Bounds on the lowest ²Σ⁺ and ⁴Σ⁺ levels of CH₂⁵⁺ (line with spacings R and 2R, R = 1 bohr)

Three electrons move in the continuum around fixed nuclei: H(1), H(2) and C lie on a line in that order, with spacings R and 2R, where R = 1. In atomic units Ĥ = h₁ + h₂ + h₃ + 1/r₁₂ + 1/r₁₃ + 1/r₂₃, with h = −∇²/2 − 1/r_H(1) − 1/r_H(2) − 6/r_C. Energies omit the nuclear repulsion, 1/1 + 6/2 + 6/3 = 6. The point group is C∞v, of whose rotations about the z axis only multiples of 45° are used to sort the states. In each of the sectors ²Σ⁺ (totally symmetric) and ⁴Σ⁺, the levels are E₀ ≤ E₁ ≤ …, with each multiplet counted once. Enclose E₀.

Bounds are rounded outwards (lower ones and ρ down, upper ones up). Percentage gaps come from the printed numbers.

The simplest bound unites the centres. With the hydrogen-like g_A = −∇²/2 − 8/r_A, h = (1/8)g_H(1) + (1/8)g_H(2) + (3/4)g_C, so dropping the repulsion and filling each g's shells gives at least −72 for doublets (1s² 2s) and −48 for quartets (1s 2s 2p). The states of h below −1.42 are counted by the eigenvalues above 1 of its Birman–Schwinger kernel. Expanding that in 1950 Sturmians, with a bound on the rest, shows that eigenvalue number 33 is at most 0.988, so there are only 32: 12×σ + 6×π + 3×δ + φ. Gaussian orbitals |i⟩ approximate those, and 3×π + 6×σ + δ more allow for correlation. Bounds on their residuals prove h ≥ Σ eᵢ|i⟩⟨i| − 1.42(1 − P), where P projects on all 46. These are the main ones used below, with their radius about the centre of charge, their mean inverse distance from each kind of centre (which shows where they sit) and their e:

orbital | √⟨r²⟩ | ⟨1/r_H(1)⟩ | ⟨1/r_H(2)⟩ | ⟨1/r_C⟩ | e
1σ | 0.687 | 0.33 | 0.50 | 6.00 | −18.843
2σ | 0.863 | 0.42 | 0.72 | 1.43 | −5.580
1π | 1.08 | 0.33 | 0.49 | 1.50 | −5.314
3σ | 1.40 | 0.29 | 0.40 | 1.52 | −5.182
4σ | 1.7 | 0.97 | 1.44 | 0.62 | −3.918
2π | 1.7 | 0.46 | 0.65 | 0.67 | −2.999
5σ | 2.0 | 0.42 | 0.53 | 0.65 | −2.774
1δ | 1.8 | 0.32 | 0.44 | 0.69 | −2.729
1φ | 2.8 | 0.28 | 0.35 | 0.42 | −1.716

Without repulsion a configuration has its bare energy, the sum of its e. Bazley's projection restores part of the repulsion: by Cauchy–Schwarz, 1/r₁₂ is at least the operator that is (Q r₁₂ Q)⁻¹ on a set Q of orbital pairs and 0 elsewhere. One use of it is to split Ĥ into pairs, as half the sum of hᵢ + hⱼ + 2/rᵢⱼ. Each term is then above −22.414 (³Σ⁺) as a triplet and −31.159 (¹Σ⁺) as a singlet. That gives (3/4)(−22.414 − 31.159) ≥ −40.180 for doublets, which have on average 3/2 pairs of each kind, and (3/2)(−22.414) ≥ −33.621 for quartets, whose three pairs are all triplets. With the three projected repulsions kept together, a state with an electron outside P is only known to lie above the other two electrons' bound plus that electron's −1.42. That is a ceiling on the bounds, at −34.321 − 1.42 = −35.741 for doublets and −23.323 − 1.42 = −24.743 for quartets. With all pairs in Q, the sectors with the lowest bounds are:

sector | lowest configuration | bare | configurations | E₀ ≥
²Σ⁺ | (1σ)² 2σ | −18.843 − 18.843 − 5.580 = −43.266 | 4102 | −37.861
²Π | (1σ)² 1π | −18.843 − 18.843 − 5.314 = −43.000 | 5513 | −37.218
²Δ | (1σ)² 1δ | −18.843 − 18.843 − 2.729 = −40.415 | 3980 | −35.879
²Φ | (1σ)² 1φ | −18.843 − 18.843 − 1.716 = −39.402 | 2577 | ceiling
⁴Σ⁺ | 1σ 2σ 3σ | −18.843 − 5.580 − 5.182 = −29.605 | 1752 | −26.702
⁴Π | 1σ 2σ 1π | −18.843 − 5.580 − 5.314 = −29.737 | 2622 | −26.676
⁴Σ⁻ | 1σ (1π)² | −18.843 − 5.314 − 5.314 = −29.471 | 1188 | −26.116
⁴Δ | 1σ 1π 2π | −18.843 − 5.314 − 2.999 = −27.156 | 1850 | −24.936
⁴Φ | 1σ 1π 1δ | −18.843 − 5.314 − 2.729 = −26.886 | 1198 | ceiling

The next bare energies in ²Σ⁺ are (1σ)² 3σ at −42.868, (1σ)² 4σ at −41.604 and (1σ)² 5σ at −40.460. The next bare energies in ⁴Σ⁺ are 1σ 2σ 4σ at −28.341, 1σ 3σ 4σ at −27.943 and 1σ 2σ 5σ at −27.197. With Q limited to pairs of the lowest orbitals (32 s in all), the ceiling and the first two levels' bounds are:

orbitals | ²Σ⁺ ceiling | E₀ ≥ | E₁ ≥ | ⁴Σ⁺ ceiling | E₀ ≥ | E₁ ≥
2 | −36.329 | −40.092 | −38.828 | −25.578 | −28.619 | −27.945
4 | −36.323 | −40.086 | −38.822 | −25.446 | −28.619 | −27.945
5 | −36.280 | −38.779 | −38.464 | −24.859 | −27.358 | −26.913
8 | −36.273 | −38.485 | −37.933 | −24.836 | −26.909 | −26.305
12 | −36.261 | −38.454 | −37.917 | −24.814 | −26.888 | −26.253
18 | −36.248 | −38.439 | −37.876 | −24.812 | −26.854 | −26.244
32 | −36.238 | −38.423 | −37.855 | −24.805 | −26.837 | −26.230
39 | −36.140 | −38.293 | −37.709 | −24.771 | −26.762 | −26.175
46 | −35.741 | −37.861 | −37.259 | −24.743 | −26.702 | −26.133

For a normalized ψ of K symmetrized correlated Gaussians, λ = ⟨Ĥ⟩ is an upper bound and r = (Ĥ − λ)ψ is the residual. If λ < ρ ≤ E₁, then (Ĥ − E₀)(Ĥ − ρ) ≥ 0, which gives Temple's E₀ ≥ λ − ‖r‖²/(ρ − λ). Even with half its kinetic energy, h is certified to stay above −40. So with T the electrons' kinetic energy and any s > 0, Ĥ + c ≥ (T + s)/2 for c = 120 + s/2. Dividing the product by Ĥ + c discounts the residual's short wavelengths, and gives the weighted bound E₀ ≥ λ − μ(ρ + c)/(ρ − λ) for a certified μ ≥ 2⟨r|(T + s)⁻¹|r⟩. Both norms are rounded up far enough to cover the rounding of λ.

²Σ⁺ has ρ = −37.26, s = 50 and c = 145:

K | λ | ‖r‖² | μ | Temple's bound | weighted bound | seconds
4 | −37.288 | 398 | 0.368 | −14251.6 | −1453.300 | 0.1
8 | −37.454 | 224 | 0.127 | −1192.1 | −107.985 | 0.2
16 | −37.541 | 219 | 0.0822 | −817.0 | −69.058 | 0.6
32 | −37.583 | 120 | 0.0270 | −409.2 | −46.590 | 1.8
64 | −37.596 | 60.3 | 0.00624 | −217.1 | −39.597 | 5.7
128 | −37.598 | 29.1 | 0.00127 | −123.7 | −38.003 | 18
256 | −37.5993 | 16.9 | 0.000221 | −87.5 | −37.6695 | 83

In the last row ρ − λ = 0.3393, so the weighted bound subtracts 0.000221·107.74/0.3393 ≤ 0.0702.

⁴Σ⁺ has ρ = −26.133, s = 50 and c = 145:

K | λ | ‖r‖² | μ | Temple's bound | weighted bound | seconds
4 | −26.235 | 279 | 0.331 | −2761.6 | −411.971 | 0.2
8 | −26.508 | 190 | 0.162 | −533.2 | −77.859 | 0.4
16 | −26.616 | 135 | 0.0572 | −306.2 | −40.694 | 0.9
32 | −26.656 | 85.5 | 0.0223 | −190.2 | −31.725 | 2.7
64 | −26.670 | 48.1 | 0.00716 | −116.3 | −28.255 | 7.3
128 | −26.673 | 25.7 | 0.00173 | −74.3 | −27.054 | 20
256 | −26.6745 | 17.5 | 0.000373 | −59.0 | −26.7564 | 79

In the last row ρ − λ = 0.5415, so the weighted bound subtracts 0.000373·118.867/0.5415 ≤ 0.0819.

Here are the lower bounds together. In brackets is each one's gap to the best upper bound, relative to the ionization energy (the ion's ground energy, from a separate trial function, less this level's upper bound: −34.074 + 37.599 = 3.525 for ²Σ⁺) and the mean electron repulsion (2.585 for ⁴Σ⁺).

method | ²Σ⁺ | ⁴Σ⁺
united centres | −72 (976%) | −48 (825%)
bare | −43.266 (161%) | −29.605 (113%)
pairs | −40.180 (73%) | −33.621 (269%)
Bazley, 46 orbitals | −37.861 (7.4%) | −26.702 (1.1%)
Temple | −87.5 (1416%) | −59.0 (1251%)
weighted | −37.6695 (2.0%) | −26.7564 (3.2%)
E₀ ∈ | [−37.6695, −37.5993] | [−26.702, −26.6745]

⁴Σ⁺ − ²Σ⁺ is in [10.8973, 10.9950], and the first row whose bound on ⁴Σ⁺ proves that order is "bare". Adding 6 for the centres puts ²Σ⁺ above −31.670, at least 1.177 above separated ground-state C⁴⁺ + H + H⁺ (at most −(6 − 5/16)² − 1/2 ≤ −32.847, by a screened 1s² trial function). The lowest doublet is ²Σ⁺, as the same methods give ²Π ≥ −37.218, ²Δ ≥ −35.879 and at least −35.741 in every other sector. With only ⁴Π ≥ −26.676 from Bazley's projection, this does not prove ⁴Σ⁺ to be the lowest quartet. The last trial functions have these means, which are not bounds (Σ runs over the electrons or their pairs, and equivalent centres are averaged):

state | kinetic energy | r₁₂ | Σ1/rᵢⱼ | Σ1/r_H(1) | Σ1/r_H(2) | Σ1/r_C
²Σ⁺ | 34.108 | 1.19 | 5.021 | 1.279 | 2.042 | 12.234
⁴Σ⁺ | 23.516 | 1.49 | 2.585 | 1.147 | 1.824 | 8.301